Sturm sequences for a spin 4 with anisotropy in a tilted field

A spin 4 has H = D(Sᶻ)² + bSᶻ − 2hSˣ. Enclose the two lowest levels E₀ and E₁ for
  (a) D = 3, b = 4, h = 1
  (b) D = 3, b = 2, h = 2
  (c) D = −1, b = −6, h = 1
  (d) D = −2, b = −6, h = 3

Bounds are rounded outwards (lower ones down, upper ones up), and square roots are rounded up. Percentages come from the rounded numbers as printed, and are rounded up.

(a) In the states with Sᶻ = k − 4, for k = 0 to 8, H is tridiagonal, and the squared element from k to k + 1 is cₖ = h²(k + 1)(8 − k). The diagonal is d = (32, 15, 4, −1, 0, 7, 20, 39, 64), and c = (8, 14, 18, 20, 20, 18, 14, 8). With √c ≤ (2.9, 3.8, 4.3, 4.5, 4.5, 4.3, 3.8, 2.9), Gershgorin gives E₀ ≥ −9.8. Gaussian elimination writes H − E as a sum of squares, weighted by the pivots q₀ = d₀ − E and qₖ₊₁ = dₖ₊₁ − E − cₖ/qₖ. By Sylvester's law of inertia, as many are negative as there are levels below E. They are exact fractions, shown rounded:
E | pivots (rounded) | levels below E
−6.7 | 38.70, 21.49, 10.05, 3.91, 1.58, 1.07, 9.84, 44.28, 70.52 | 0
−6.6 | 38.60, 21.39, 9.95, 3.79, 1.32, −1.52, 38.48, 45.24, 70.42 | 1
−0.2 | 32.20, 14.95, 3.26, −6.32, 3.37, 1.26, 5.91, 36.83, 63.98 | 1
−0.1 | 32.10, 14.85, 3.16, −6.60, 3.13, 0.71, −5.26, 41.76, 63.91 | 2
So −6.7 < E₀ < −6.6 and −0.2 < E₁ < −0.1. E₁ − E₀ is 6.5 to within 1.6%.

(b) The diagonal is d = (40, 21, 8, 1, 0, 5, 16, 33, 56), and c = (32, 56, 72, 80, 80, 72, 56, 32). With √c ≤ (5.7, 7.5, 8.5, 9, 9, 8.5, 7.5, 5.7), Gershgorin gives E₀ ≥ −18.
E | pivots (rounded) | levels below E
−13 | 53.00, 33.40, 19.32, 10.27, 5.21, 2.65, 1.88, 16.17, 67.02 | 0
−12.9 | 52.90, 33.30, 19.22, 10.15, 5.02, 1.97, −7.71, 53.17, 68.30 | 1
−3 | 43.00, 23.26, 8.59, −4.38, 21.27, 4.24, 2.01, 8.15, 55.07 | 1
−2.9 | 42.90, 23.15, 8.48, −4.59, 20.33, 3.97, 0.74, −39.48, 59.71 | 2
So −13 < E₀ < −12.9 and −3 < E₁ < −2.9. E₁ − E₀ is 10 to within 1.0%.

(c) The diagonal is d = (8, 9, 8, 5, 0, −7, −16, −27, −40), and c = (8, 14, 18, 20, 20, 18, 14, 8). With √c ≤ (2.9, 3.8, 4.3, 4.5, 4.5, 4.3, 3.8, 2.9), Gershgorin gives E₀ ≥ −42.9.
E | pivots (rounded) | levels below E
−40.7 | 48.70, 49.54, 48.42, 45.33, 40.26, 33.20, 24.16, 13.12, 0.09 | 0
−40.6 | 48.60, 49.44, 48.32, 45.23, 40.16, 33.10, 24.06, 13.02, −0.01 | 1
−27.7 | 35.70, 36.48, 35.32, 32.19, 27.08, 19.96, 10.80, −0.60, 1.11 | 1
−27.6 | 35.60, 36.38, 35.22, 32.09, 26.98, 19.86, 10.69, −0.71, −1.12 | 2
So −40.7 < E₀ < −40.6 and −27.7 < E₁ < −27.6. E₁ − E₀ is 13 to within 0.8%.

(d) The diagonal is d = (−8, 0, 4, 4, 0, −8, −20, −36, −56), and c = (72, 126, 162, 180, 180, 162, 126, 72). With √c ≤ (8.5, 11.3, 12.8, 13.5, 13.5, 12.8, 11.3, 8.5), Gershgorin gives E₀ ≥ −64.5.
E | pivots (rounded) | levels below E
−59.6 | 51.60, 58.20, 61.44, 60.96, 56.65, 48.42, 36.25, 20.12, 0.02 | 0
−59.5 | 51.50, 58.10, 61.33, 60.86, 56.54, 48.32, 36.15, 20.01, −0.10 | 1
−40.3 | 32.30, 38.07, 40.99, 40.35, 35.84, 27.28, 14.36, −4.47, 0.39 | 1
−40.2 | 32.20, 37.96, 40.88, 40.24, 35.73, 27.16, 14.24, −4.65, −0.32 | 2
So −59.6 < E₀ < −59.5 and −40.3 < E₁ < −40.2. E₁ − E₀ is 19.3 to within 0.6%.